CO¹³⁺ at a bond length of 0.3: bounding the mean distance from the nucleus of charge 8 from both sides by a moment bootstrap

An electron moves around two fixed nuclei on the z axis: A, of charge 8, at z = −0.15, and B, of charge 6, at z = 0.15. Its distances are a from A and b from B. E is the ground-state energy. In atomic units, without the constant Coulomb energy between A and B,
  H = −∇²/2 + V, with V = −8/a − 6/b.
Take it as known from a trial state that E ≤ −54.2725. The trial state's other means are not bounds, however. The task is to bound the mean distance from the nucleus of charge 8 in the exact state, without a basis set.

Use the prolate spheroidal coordinates λ = 10(a + b)/3 and μ = 10(a − b)/3, and let p = λ² − μ², so that λ ≥ 1, −1 ≤ μ ≤ 1 and V = 40μ/(3p) − 280λ/(3p). The lowest state is unique and has no nodes, so it is a function of λ and μ. With Δ = ∇²,
  |∇λ|² = 400(λ² − 1)/(9p), |∇μ|² = 400(1 − μ²)/(9p), ∇λ·∇μ = 0, Δλ = 800λ/(9p), Δμ = −800μ/(9p).
The quantity to bound is the mean of O = 3λ/20 + 3μ/20. In the trial state, which comes from a large variational calculation, this mean is about 0.202 (computed).

Let ψ be the lowest state, ⟨X⟩ the mean of X with weight |ψ|², and g = ∇ ln ψ. For any function f, ⟨f(H − E)⟩ = 0, which after integrating by parts reads
  ⟨f|g|²/2 + f(V − E) − Δf/4⟩ = 0.
For any vector field Y, integrating by parts gives
  ⟨Y·g + div Y/2⟩ = 0,
where div(h∇v) = ∇h·∇v + hΔv. Here Y and ∇f must stay bounded near the charges, have no jumps, and grow at most like a power, so that no boundary term is left. The bootstrap keeps a few of these identities, forgets that they come from a wave function, and allows any probability distribution of the configuration and of g that satisfies them. The bound is the most extreme mean of any allowed distribution. An identity that this distribution already satisfies can't improve it alone. One that it violates may not either, if other distributions tie with it. To prove a bound, add the identities with multipliers, so that f and Y become sums. Completing the square in g gives
  ⟨f(V − E) − Δf/4 + div Y/2 − |Y|²/(2f)⟩ ≤ 0, provided that f ≥ 0.
As f ≥ 0, this stays true with E raised to −54.2725. Call the function in these brackets U. Then if O + U ≥ C everywhere, ⟨O⟩ ≥ C, and if O − U ≤ C everywhere, ⟨O⟩ ≤ C. “Proved” means that this was verified rigorously for all configurations by Bernstein subdivision. Proved bounds are rounded outwards. Limits are for ε → 0⁺, and a vanishing probability can still add to a mean that is large there. The distributions are rounded, so they meet even the kept identities only to within about 3% of their terms.

Each round scans a list of 26 simple identities for single additions, taking each f with its matching Y. It also looks for groups, by adding all the identities up to some degree and, if they gain, dropping the least useful in turn. It sets aside additions that gain too little, are numerically doubtful, or would bring more than 6 new identities or 14 in all. Of the rest it keeps the one with the largest estimate of ln(old gap/new gap)/(n + 1), even if another has a better bound. Here n is the number of identities added, and the gap is to the trial state's mean of O. Any other additions shown are picked afterwards, and only if their bounds are worse and don't nearly tie. The tests on the distributions also come afterwards, and play no part in the choice.

First the lower bound. Start with (1) and (2):
  (1) f = 1: ⟨|g|²⟩/2 + 40⟨μ/p⟩/3 − 280⟨λ/p⟩/3 − E = 0.
  (2) Y = ∇λ: ⟨∇λ·g⟩ + 400⟨λ/p⟩/9 = 0.
With f = 0.00007 and Y = 0.0003∇λ, ⟨O⟩ ≥ 0.018 is proved.

Round 1. Some of the candidate identities:
  (3) f = μ: ⟨μ|g|²⟩/2 + 200⟨μ/p⟩/9 − 280⟨λμ/p⟩/3 + 40⟨μ²/p⟩/3 − E⟨μ⟩ = 0.
  (4) Y = μ∇λ: ⟨μ∇λ·g⟩ + 400⟨λμ/p⟩/9 = 0.
  (5) Y = μ∇μ: ⟨μ∇μ·g⟩ + 200⟨1/p⟩/9 − 200⟨μ²/p⟩/3 = 0.
  (6) Y = λ∇μ: ⟨λ∇μ·g⟩ − 400⟨λμ/p⟩/9 = 0.
  (7) Y = λμ∇μ: ⟨λμ∇μ·g⟩ + 200⟨λ/p⟩/9 − 200⟨λμ²/p⟩/3 = 0.
  (8) Y = ∇μ: ⟨∇μ·g⟩ − 400⟨μ/p⟩/9 = 0.
Adding identities to those kept so far would give (computed):
  (3), (4), (5) and (6): ⟨O⟩ ≥ 0.150
  (6): ⟨O⟩ ≥ 0.050
  (7): ⟨O⟩ ≥ 0.073
  (8): ⟨O⟩ ≥ 0.043
  (5): ⟨O⟩ ≥ 0.073
Keep (3), (4), (5) and (6). Leaving one of them out would give, for example (computed):
  (3), (4) and (5) alone: ⟨O⟩ ≥ 0.094
  (3), (4) and (6) alone: ⟨O⟩ ≥ 0.097
With f = 0.00847 − 0.0066μ and Y = (0.0134 − 0.008μ)∇λ + (0.0046λ − 0.008μ)∇μ, ⟨O⟩ ≥ 0.149 is proved.
The allowed distribution with the smallest ⟨O⟩ is about this one (computed), which no wave function has:
  probability 0.647 at λ = 1.4, μ = −0.72 (0.10 from A), with g = −1.45∇λ − 0.923∇μ
  probability 0.27 at λ = 1.26, μ = 0.52 (0.11 from B), with g = −1.83∇λ − 0.32∇μ
  probability 0.07 at λ = 1.4, μ = −0.8 (0.090 from A), with g = −1.44∇λ − 0.934∇μ
  probability 0.013 at λ = 1.6, μ = 1 (on the axis, 0.090 from B), with g = −2.89∇λ + 0.34∇μ

Round 2. Some of the candidate identities, tested on this distribution with E = −54.2725:
  (9) f = λ: ⟨λ|g|²⟩/2 − 200⟨λ/p⟩/9 − 280⟨λ²/p⟩/3 + 40⟨λμ/p⟩/3 − E⟨λ⟩ = 0.
    Here the left side is 53 − 22 − 124 − 5 + 74 ≈ −24.
  (10) f = μ²: ⟨μ²|g|²⟩/2 − 200⟨1/p⟩/9 + 200⟨μ²/p⟩/3 − 280⟨λμ²/p⟩/3 + 40⟨μ³/p⟩/3 − E⟨μ²⟩ = 0.
    Here the left side is 19.2 − 15.9 + 22.0 − 42.6 − 2.1 + 25.3 ≈ 5.9.
  (11) Y = μ²∇λ: ⟨μ²∇λ·g⟩ + 400⟨λμ²/p⟩/9 = 0.
    Here the left side is −20.8 + 20.3 ≈ −0.5.
  (12) Y = μ²∇μ: ⟨μ²∇μ·g⟩ + 400⟨μ/p⟩/9 − 800⟨μ³/p⟩/9 = 0.
    Here the left side is −5.7 − 11.1 + 14.0 ≈ −2.8.
  (13) Y = λ∇λ: ⟨λ∇λ·g⟩ + 200⟨λ²/p⟩/3 − 200⟨1/p⟩/9 = 0.
    Here the left side is −58.4 + 88.7 − 15.9 ≈ 14.4.
  (8) as above.
    Here the left side is −11.8 + 11.1 ≈ −0.7.
Adding identities to those kept so far would give (computed):
  (10) and (11): no gain (meaning under about 1% of what is left to gain)
  (12): no gain
  (9) and (13): ⟨O⟩ ≥ 0.167
  (8): ⟨O⟩ ≥ 0.151
Keep (9) and (13). Leaving one of them out would give, for example (computed):
  (9) alone: no gain
With f = 0.01025 + 0.001λ − 0.0069μ and Y = (0.0147 + 0.003λ − 0.0086μ)∇λ + (0.0055λ − 0.01μ)∇μ, ⟨O⟩ ≥ 0.165 is proved.
The allowed distribution with the smallest ⟨O⟩ is about this one (computed), which no wave function has:
  probability 0.761 at λ = 1.41, μ = −0.71 (0.11 from A), with g = −1.51∇λ − 0.897∇μ
  probability 0.15 at λ = 1.05, μ = 0.61 (0.066 from B), with g = −1.78∇λ + 0.046∇μ
  probability 0.089 at λ = 1.97, μ = 1 (on the axis, 0.15 from B), with g = −2.26∇λ − 0.16∇μ
  probability 0.058ε at λ = 1/ε + 1, μ = 1 (far away, on the axis, on the side of B), with g = −3∇λ − 5.5∇μ

Round 3. Some of the candidate identities, tested on this distribution with E = −54.2725:
  (8) as above.
    Here the left side is −9.87 + 9.24 ≈ −0.63.
  (14) Y = λμ∇λ: ⟨λμ∇λ·g⟩ + 200⟨λ²μ/p⟩/3 − 200⟨μ/p⟩/9 = 0.
    Here the left side is 7.6 − 31.1 + 4.6 ≈ −18.9.
  (15) f = λ²: ⟨λ²|g|²⟩/2 + 200⟨1/p⟩/9 − 200⟨λ²/p⟩/3 − 280⟨λ³/p⟩/3 + 40⟨λ²μ/p⟩/3 − E⟨λ²⟩ = 0.
    Here the left side tends to +∞.
  (10) as above.
    Here the left side is 25.9 − 16.6 + 24.4 − 47.2 − 1.4 + 28.7 ≈ 13.8.
  (11) as above.
    Here the left side is −26.7 + 22.5 ≈ −4.2.
Adding identities to those kept so far would give (computed):
  (8): ⟨O⟩ ≥ 0.170
  (8), (14) and (15): ⟨O⟩ ≥ 0.188
  (10) and (11): ⟨O⟩ ≥ 0.173
Keep (8), (14) and (15). Leaving one of them out would give, for example (computed):
  (8) and (14) alone: ⟨O⟩ ≥ 0.170
  (8) and (15) alone: ⟨O⟩ ≥ 0.174
With f = 0.02093 − 0.0055λ − 0.00825μ + 0.0006λ² and Y = (0.0244 − 0.0024λ − 0.0074μ − 0.0014λμ)∇λ + (0.009 − 0.0007λ − 0.013μ)∇μ, ⟨O⟩ ≥ 0.1871 is proved.
The allowed distribution with the smallest ⟨O⟩ is about this one (computed), which no wave function has:
  probability 0.379 at λ = 1.21, μ = −0.72 (0.074 from A), with g = −1.33∇λ − 0.83∇μ
  probability 0.32 at λ = 2.17, μ = −0.69 (0.22 from A), with g = −1.51∇λ − 0.939∇μ
  probability 0.28 at λ = 1.27, μ = 0.61 (0.099 from B), with g = −1.59∇λ − 0.018∇μ
  probability 0.021 at λ = 2.5, μ = 1 (on the axis, 0.23 from B), with g = −2.8∇λ + 2.15∇μ

Round 4. Some of the candidate identities, tested on this distribution with E = −54.2725:
  (16) Y = λ²∇μ: ⟨λ²∇μ·g⟩ − 400⟨λ²μ/p⟩/9 = 0.
    Here the left side is −18.4 + 18.7 ≈ 0.3.
  (10) as above.
    Here the left side is 19.0 − 15.7 + 22.1 − 41.6 − 1.6 + 25.7 ≈ 7.9.
  (17) f = λμ: ⟨λμ|g|²⟩/2 + 40⟨λμ²/p⟩/3 − 280⟨λ²μ/p⟩/3 − E⟨λμ⟩ = 0.
    Here the left side is −16.2 + 5.9 + 39.3 − 29.3 ≈ −0.3.
  (18) Y = λ²∇λ: ⟨λ²∇λ·g⟩ + 800⟨λ³/p⟩/9 − 400⟨λ/p⟩/9 = 0.
    Here the left side is −137 + 178 − 42 ≈ −1.
  (7) as above.
    Here the left side is 8.6 + 21.0 − 29.7 ≈ −0.1.
  (11) as above.
    Here the left side is −20.9 + 19.8 ≈ −1.1.
Adding identities to those kept so far would give (computed):
  (16): ⟨O⟩ ≥ 0.1878
  (17): no gain
  (18): no gain
  (7): no gain
  (10), (11) and (17): ⟨O⟩ ≥ 0.1928
Keep (10), (11) and (17). Leaving one of them out would give, for example (computed):
  (10) and (17) alone: ⟨O⟩ ≥ 0.1905
  (10) and (11) alone: ⟨O⟩ ≥ 0.1917
With f = 0.027375 − 0.0051λ − 0.00695μ + 0.0005λ² − 0.0015λμ + 0.0017μ² and Y = (0.0328 − 0.0015λ − 0.0073μ − 0.0029λμ + 0.0025μ²)∇λ + (0.01 + 0.0009λ − 0.017μ)∇μ, ⟨O⟩ ≥ 0.1925 is proved.

Now the upper bound. Start with (1) and (2).
No bound is found with these alone, so the search first adds (5) and (9).
With f = 0.013 + 0.003λ and Y = 0.024∇λ − 0.017μ∇μ, ⟨O⟩ ≤ 0.319 is proved.
The allowed distribution with the largest ⟨O⟩ is about this one (computed), which no wave function has:
  probability 0.84 at λ = 1.77, μ = 0.62 (0.17 from B), with g = −1.31∇λ + 0.576∇μ
  probability 0.16 at λ = 1.03, μ = −0.77 (0.039 from A), with g = −1.49∇λ − 0.814∇μ
  probability 0.041ε at λ = 1/ε + 1, μ = 1 (far away, on the axis, on the side of B), with g = 0

Round 1. Some of the candidate identities, tested on this distribution with E = −54.2725:
  (8) as above.
    Here the left side is −0.22 + 3.28 ≈ 3.06.
  (3) as above.
    Here the left side is 13.9 − 1.6 − 6.0 + 4.3 + 21.6 ≈ 32.2.
  (6) as above.
    Here the left side is 3.34 − 2.86 ≈ 0.48.
  (13) as above.
    Here the left side is −68.6 + 88.0 − 14.4 ≈ 5.0.
Adding identities to those kept so far would give (computed):
  (8): ⟨O⟩ ≤ 0.313
  (6): no gain
  (3) and (13): ⟨O⟩ ≤ 0.241
Keep (3) and (13). Leaving one of them out would give, for example (computed):
  (3) alone: ⟨O⟩ ≤ 0.274
  (13) alone: ⟨O⟩ ≤ 0.299
With f = 0.0057 + 0.0058λ + 0.0018μ and Y = (0.0111 + 0.0065λ)∇λ − 0.012μ∇μ, ⟨O⟩ ≤ 0.243 is proved.
The allowed distribution with the largest ⟨O⟩ is about this one (computed), which no wave function has:
  probability 0.455 at λ = 1.3, μ = 0.6 (0.11 from B), with g = −1.37∇λ + 0.503∇μ
  probability 0.4 at λ = 1.34, μ = −0.73 (0.092 from A), with g = −1.63∇λ − 0.721∇μ
  probability 0.081 at λ = 2.2, μ = −1 (on the axis, 0.18 from A), with g = −1.52∇λ − 0.72∇μ
  probability 0.064 at λ = 2.7, μ = 1 (on the axis, 0.26 from B), with g = −1.24∇λ + 0.518∇μ
  probability 0.16ε at λ = 1/ε + 1, μ = 1 (far away, on the axis, on the side of B), with g = −1.12∇λ

Round 2. Some of the candidate identities, tested on this distribution with E = −54.2725:
  (8) as above.
    Here the left side is 0.15 + 1.64 ≈ 1.79.
  (4) as above.
    Here the left side is 6.65 − 2.75 ≈ 3.90.
  (10) as above.
    Here the left side is 19.2 − 15.3 + 21.5 − 43.0 − 0.8 + 28.3 ≈ 9.9.
  (11) as above.
    Here the left side is −23.9 + 20.5 ≈ −3.4.
  (12) as above.
    Here the left side is −0.76 − 1.64 + 5.36 ≈ 2.96.
  (7) as above.
    Here the left side is 8.5 + 21.0 − 30.7 ≈ −1.2.
Adding identities to those kept so far would give (computed):
  (8): ⟨O⟩ ≤ 0.240
  (4), (8), (10), (11) and (12): ⟨O⟩ ≤ 0.217
  (7): ⟨O⟩ ≤ 0.238
  (4): ⟨O⟩ ≤ 0.238
Keep (4), (8), (10), (11) and (12). Leaving one of them out would give, for example (computed):
  (4), (8), (10) and (11) alone: ⟨O⟩ ≤ 0.223
  (4), (8), (10) and (12) alone: ⟨O⟩ ≤ 0.219
With f = 0.00596 + 0.00523λ + 0.008μ + 0.002μ² and Y = (0.01137 + 0.0056λ + 0.0083μ + 0.0014μ²)∇λ + (0.003 − 0.0084μ − 0.004μ²)∇μ, ⟨O⟩ ≤ 0.2174 is proved.
The allowed distribution with the largest ⟨O⟩ is about this one (computed), which no wave function has:
  probability 0.44 at λ = 1.77, μ = −0.25 (0.23 from A), with g = −1.45∇λ − 0.36∇μ
  probability 0.23 at λ = 1.41, μ = 0.73 (0.10 from B), with g = −1.29∇λ + 0.26∇μ
  probability 0.17 at λ = 1, μ = −0.54 (between A and B, 0.069 from A), with g = −1.73∇λ − 0.855∇μ
  probability 0.16 at λ = 1.5, μ = −1 (on the axis, 0.075 from A), with g = −1.65∇λ − 0.948∇μ
  probability 0.13ε at λ = 1/ε + 1, μ = 0 (far away, in the midplane), with g = −1.07∇λ

Round 3. Some of the candidate identities, tested on this distribution with E = −54.2725:
  (17) as above.
    Here the left side is −16.4 + 5.3 + 28.0 − 15.7 ≈ 1.2.
  (14) as above.
    Here the left side is 17.1 − 20.0 + 4.0 ≈ 1.1.
  (6) as above.
    Here the left side is −9.06 + 9.88 ≈ 0.82.
Adding identities to those kept so far would give (computed):
  (14) and (17): ⟨O⟩ ≤ 0.2120
  (6): ⟨O⟩ ≤ 0.2162
Keep (14) and (17). Leaving one of them out would give, for example (computed):
  (17) alone: no gain
  (14) alone: no gain
With f = 0.00322 + 0.00657λ + 0.00514μ + 0.00244λμ + 0.0014μ² and Y = (0.00794 + 0.0077λ + 0.0054μ + 0.004λμ + 0.0009μ²)∇λ + (0.0032 − 0.0076μ − 0.0045μ²)∇μ, ⟨O⟩ ≤ 0.2124 is proved.

Round 4. Adding identities to those kept so far would give (computed):
  (7): ⟨O⟩ ≤ 0.2116
  (6): no gain
  (15): ⟨O⟩ ≤ 0.2103
  (16): no gain
Keep (15). With f = 0.008825 + 0.0049λ + 0.00547μ + 0.00008λ² + 0.0024λμ + 0.0018μ² and Y = (0.0141 + 0.006λ + 0.0056μ + 0.004λμ + 0.002μ²)∇λ + (0.0048 − 0.00981μ − 0.005μ²)∇μ, ⟨O⟩ ≤ 0.2106 is proved.

Together, 0.1925 ≤ ⟨O⟩ ≤ 0.2106.